Is there a gap in a four-state chain with the moves 10 ↔ 23 ↔ 32 and 11 ↔ 30?

Each site of an infinite chain has the states |0⟩, |1⟩, |2⟩, |3⟩, and H = Σhᵢ, where hᵢ acts on 2 consecutive sites as P₁ + P₂, with orthogonal projectors on
P₁: 2|10⟩ − |23⟩ + 2|32⟩
P₂: |11⟩ − 2|30⟩
Bound Δ, the infimum of the positive spectrum over all finite defects and domain walls between zero-energy states.

All bounds are rounded outwards (lower ones down, upper ones up). The percentage width comes from the printed bounds, as does the percentage after “at least”, which is rounded down.

The moves conserve the count N(1) − N(2) + 2N(3). Up to period 3, the repeating patterns on which no term acts are 0, 2, 3, 02, 12, 13, 002, 012, 022, 122 and 133.

Upper bounds. H maps a finite defect in such patterns only to other shapes and positions of it, and any positive level among these is at least Δ (z is the Bloch phase per step, tried at ±1). A search of hundreds of defects for low levels gave these examples:
- …333 0 222… and …333 11 222… form a closed class, which stays in place. On it 5H = [[4,−2], [−2,1]]. Here there is 1 zero mode, and the next level is 1.
- …222 3 222… and …222 10 222… form a closed class, which travels in steps of 1. On it 9H = [[5−2z−2z⁻¹,−2+4z⁻¹], [−2+4z,4]]. At z = 1 there is 1 zero mode, and the next level is 5/9.
- …1212 3 000…, …2121 1 000… and …2121 32 000… form a closed class, which travels in steps of 2. On it 45H = [[41,−10−18z⁻¹,−10], [−10−18z,29,20], [−10,20,20]]. At z = 1 there is 1 zero mode, and the next level is (15 − 4√5)/15 ≤ 0.403716.

On 3 sites, h₁+h₂ splits the strings on which it acts into connected classes:
010 023 032 (and 1 more with this spectrum): [[4,−2,4], [−2,1,−2], [4,−2,4]]/9, eigenvalues 0 (×2), 1
011 030 (and 3 more with this spectrum): [[1,−2], [−2,4]]/5, eigenvalues 0, 1
100 211 230 320 (and 1 more with this spectrum): [[20,0,−10,20], [0,9,−18,0], [−10,−18,41,−10], [20,0,−10,20]]/45, characteristic polynomial x²(45x² − 90x + 41), eigenvalues 0 (×2), (15 − 2√5)/15, (15 + 2√5)/15
102 210 223 232 322 (and 1 more with this spectrum): [[4,0,0,−2,4], [0,4,−2,4,0], [0,−2,1,−2,0], [−2,4,−2,5,−2], [4,0,0,−2,4]]/9, eigenvalues 0 (×3), 7/9, 11/9
111 130 301: [[2,−2,−2], [−2,4,0], [−2,0,4]]/5, eigenvalues 0, 4/5, 6/5

A short certificate, checked exactly, is M = {h₁,h₂} + 0.3h₁ + 0.3h₂ ≥ 0, with h² = h. The anticommutators have total weight 1 at distance 1, as in H², and farther terms commute and have products ≥ 0. So the translates of M add up to at most H² − 0.4H, and Δ ≥ 0.4.

Lower bounds. Let εₘ be the least nonzero level of m consecutive terms with open ends. Terms more than 1 apart commute, so their products are ≥ 0, and ‖h‖ ≤ 1. Squaring the block and adding its translates, as Knabe did, then gives Δ ≥ (mεₘ − 1)/(m − 1). More flexibly, a semidefinite program makes Σᵢⱼhᵢhⱼ/(m − |i − j|) − γΣhᵢ/m + Y⊗1 − 1⊗Y ≥ 0 on the block, where Y acts on the excited states of m − 1 terms, within each class of strings that they connect. Over all translates Y cancels and only distant products are missing, so H² ≥ γH and Δ ≥ γ.
m | largest matrix | εₘ ≥ | in the class of | Knabe | unknowns in Y | γ | seconds
2 | 5 | 0.7018 | 100 | 0.4036 | 2 | 0.403715 | 0.04
3 | 13 | 0.5783 | 1000 | 0.367 | – | not run | 0.03
4 | 25 | 0.5175 | 10000 | 0.356 | – | not run | 0.1
5 | 63 | 0.4836 | 100000 | 0.3545 | – | not run | 0.3
6 | 129 | 0.4627 | 1000000 | 0.355 | – | not run | 0.9

At m = 2, setting Y = 0 costs under 0.1% of γ.

So 0.403715 ≤ Δ ≤ 0.403716, a width of under 0.001% of the upper bound. The level ε₆ exceeds Δ by at least 14%.